Two equal rooms joined by one door

The hard box 0 < x < 12, 0 < y < 6 has a thin hard wall at x = 6, open for 0 < y < 5. Bound the lowest levels of the continuum −∇².

Bounds, including those on the lowest level's shift, are rounded outwards (lower ones down, upper ones up). Gaps and the shift come from the printed numbers.

Without the wall, the first levels are 5π²/144 = 0.3427 and π²/18 = 0.5483. With the door shut, the first is π²/18 = 0.5483. At energy E, the mode sin qy with q = mπ/6 has κ = √(q² − E), and with unit value at the wall and zero at both ends, its slope drops there by D = 2κ coth 6κ.

Weinstein's method lowers the levels by relaxing ψ = 0 on the wall to the single condition ∫gψ dy = 0. Take g = 6 on (5, 5.25) and 1 on (5.25, 6), so that G = ∫g sin qy dy = [6 cos(5q) − 5 cos(21q/4) − cos(6q)]/q. At E = 0.363:

m | κ | D | G | G²/D ≤
1 | 0.29807i | −0.1318 | 0.8083 | −4.957
2 | 0.8565 | 1.713 | −1.4663 | 1.256
3 | 1.4507 | 2.901 | 1.8547 | 1.186
4 | 2.006 | 4.012 | −1.910 | 0.910
5 | 2.5477 | 5.095 | 1.636 | 0.526
6 | 3.0833 | 6.167 | −1.103 | 0.198
7 | 3.6153 | 7.231 | 0.430 | 0.026
8 | 4.145 | 8.290 | 0.239 | 0.007
9 | 4.6737 | 9.347 | −0.768 | 0.064
10 | 5.201 | 10.40 | 1.057 | 0.108

The later terms add at most 0.617, for a total of at most −0.059. A negative total means that the constraint removes the one level below E, so λ₁ ≥ 0.363. From above, let ψ solve −∇²ψ = Eψ in each room. Across the door it is piecewise linear, with 0 at the ends and 2 at 2.5 and 1 at 4.5. Its transform is F = [13/10 sin(5q/2) + 3/2 sin(9q/2) − 2 sin(5q)]/q². At E = 0.372:

m | κ | D | F | F²D ≤
1 | 0.3128i | −0.1976 | 4.802 | −4.556
2 | 0.8512 | 1.703 | 0.8043 | 1.102
3 | 1.4476 | 2.895 | −0.7533 | 1.643
4 | 2.0036 | 4.007 | 0.138 | 0.077
5 | 2.546 | 5.092 | −0.2516 | 0.323
6 | 3.082 | 6.164 | 0.2837 | 0.497
7 | 3.614 | 7.228 | 0.021 | 0.004
8 | 4.144 | 8.288 | −0.1629 | 0.220
9 | 4.673 | 9.346 | 0.096 | 0.087
10 | 5.200 | 10.40 | −0.0942 | 0.093

The later terms add at most 0.343, for a total of at most −0.167. This has the sign of ∫|∇ψ|² − Eψ², so λ₁ ≤ 0.372. With several functions of each kind the sums become matrices, whose negative eigenvalues count the levels. The first row below starts afresh, with a constant g on each piece of wall and a single hat function in each door, and later rows subdivide these, most finely near the wall's tips. Levels that the first row already fixes to within 0.05% are left out.

functions g, ψ | λ₁ | λ₃ | λ₄ | λ₁'s gap/shift | time
1, 1 | 0.358 to 0.386 | 0.904 to 0.925 | 1.21 to 1.38 | 15% | 90 ms
3, 3 | 0.3633 to 0.3701 | 0.9079 to 0.9158 | 1.231 to 1.300 | 3.7% | 0.1 s
6, 7 | 0.3643 to 0.3655 | 0.9087 to 0.9100 | 1.233 to 1.241 | 0.65% | 0.1 s
13, 15 | 0.36459 to 0.36473 | 0.9089 to 0.9091 | 1.234 to 1.236 | 0.076% | 0.2 s

The shift of λ₁ from the shut room is 0.1835 to 0.1838, and the table divides by the first. This shift is also the splitting from the lowest odd state, since that ignores the door.